Symmetry sectors of spinless fermions on a graph of five sites and eight bonds

The bonds ⟨ij⟩ are 1–2, 1–3, 2–3, 2–4, 2–5, 3–4, 3–5, 4–5. N fermions have H = Σ [V nᵢnⱼ − t(cᵢ†cⱼ + cⱼ†cᵢ)]. Enclose the lowest eigenvalue E₀, and find its symmetry, for
  (a) N = 3; t = 3; V = −4
  (b) N = 3; t = −1; V = 6
  (c) N = 3; t = 3 on 1–2, 1–3, 4–5 and −1 elsewhere; V = −2 on 1–2, 1–3, 2–3 and 3 elsewhere
  (d) N = 3; t = 3 on 2–3 and 1 elsewhere; V = −1 on 4–5, 1 on 1–2, 1–3 and 4 elsewhere

Bounds are rounded outwards (lower ones down, upper ones up).

(a) Label each site by its occupation, and order the creation operators by site. A symmetry relabels them, and reordering gives a sign. Split the 10 states by their signs under the site swap (2 3)(4 5) and the site swap (2 3). In a sector, the amplitudes of a few configurations fix the rest, and each row below gives Hψ at one of them.

Sector (+ +), on 11010: one level, −14.

Sector (+ −), on 11010, 01110, 01011: [[−2, 3, 0], [6, −9, 6], [0, 6, −9]]. Its characteristic polynomial is x³ + 20x² + 63x − 72. At x = −15.7 − u, it is −(u³ + 27.1u² + 174.47u + 1.193), which has no zero for u ≥ 0, and at x = −15.6 it has the other sign, 15.984. So the lowest root lies between −15.7 and −15.6.

Sector (− +), on 11010, 10011, 01011: [[−8, 3, 0], [12, −4, −6], [0, −3, −15]]. Its polynomial is x³ + 27x² + 158x − 204 = (x + 17)(x² + 10x − 12). The factor x² + 10x − 12 first vanishes at −5 − √37 ≈ −11.08. The lowest root is −17.

Sector (− −), on 11100, 11010, 01110: [[−12, −12, 0], [−3, −8, 3], [0, 6, −15]]. Its polynomial is x³ + 35x² + 342x + 684. At x = −18.56 − u, it is −(u³ + 20.68u² + 76.2208u + 0.374…), and at x = −18.55 it is about 0.39. So the lowest root lies between −18.56 and −18.55.

So −18.56 ≤ E₀ ≤ −18.55, in sector (− −). Every level of the other sectors is at least 1.55 higher. A bound from the fully symmetric sector alone would have been false.

(b) Split the 10 states by their signs under the site swap (2 3)(4 5) and the site swap (2 3).

Sector (+ +), on 11010: one level, 14.

Sector (+ −), on 11010, 01110, 01011: [[10, −1, 0], [−2, 17, −2], [0, −2, 17]]. Each diagonal entry, less the sizes of the rest of its row, gives the start of a Gershgorin disc: 9, 13, 15. So no level is below 9.

Sector (− +), on 11010, 10011, 01011: [[12, −1, 0], [−4, 6, 2], [0, 1, 19]]. Its polynomial is x³ − 37x² + 408x − 1268. At x = 5.26 − u, it is −(u³ + 21.22u² + 101.7628u + 0.0896…), and at x = 5.27 it is about 0.93. So the lowest root lies between 5.26 and 5.27.

Sector (− −), on 11100, 11010, 01110: [[18, 4, 0], [1, 12, −1], [0, −2, 19]]. Gershgorin's discs start at 14, 10, 17. So no level is below 10.

So 5.26 ≤ E₀ ≤ 5.27, in sector (− +). Every level of the other sectors is at least 3.73 higher. A bound from the fully symmetric sector alone would have been false.

(c) Split the 10 states by their signs under the site swap (2 3)(4 5) and the site swap (2 3).

Sector (+ +), on 11010: one level, −1.

Sector (+ −), on 11010, 01110, 01011: [[3, 3, 0], [6, 7, −2], [0, −2, 8]]. Gershgorin's discs start at 0, −1, 6. So no level is below −1.

Sector (− +), on 11010, 10011, 01011: [[5, −1, 0], [−4, 3, −6], [0, −3, 10]]. Gershgorin's discs start at 4, −7, 7. So no level is below −7.

Sector (− −), on 11100, 11010, 01110: [[−6, 4, 0], [1, −3, 3], [0, 6, 1]]. Its polynomial is x³ + 8x² − 13x − 122. At x = −7.6 − u, it is −(u³ + 14.8u² + 38.68u + 0.096), and at x = −7.59 it is about 0.29. So the lowest root lies between −7.6 and −7.59.

So −7.6 ≤ E₀ ≤ −7.59, in sector (− −). Every level of the other sectors is at least 0.59 higher. A bound from the fully symmetric sector alone would have been false.

(d) Split the 10 states by their signs under the site swap (2 3)(4 5) and the site swap (2 3).

Sector (+ +), on 11010: one level, 1.

Sector (+ −), on 11010, 01110, 01011: [[9, 1, 0], [2, 13, 2], [0, 2, 10]]. Gershgorin's discs start at 8, 9, 8. So no level is below 8.

Sector (− +), on 11010, 10011, 01011: [[3, 1, 0], [4, −1, −2], [0, −1, 4]]. Its polynomial is x³ − 6x² − x + 34. At x = −2.12 − u, it is −(u³ + 12.36u² + 37.9232u + 0.374…), and at x = −2.11 it is about 0.0035. So the lowest root lies between −2.12 and −2.11.

Sector (− −), on 11100, 11010, 01110: [[6, −4, 0], [−1, 7, 1], [0, 2, 11]]. Gershgorin's discs start at 2, 5, 9. So no level is below 2.

So −2.12 ≤ E₀ ≤ −2.11, in sector (− +). Every level of the other sectors is at least 3.11 higher. A bound from the fully symmetric sector alone would have been false.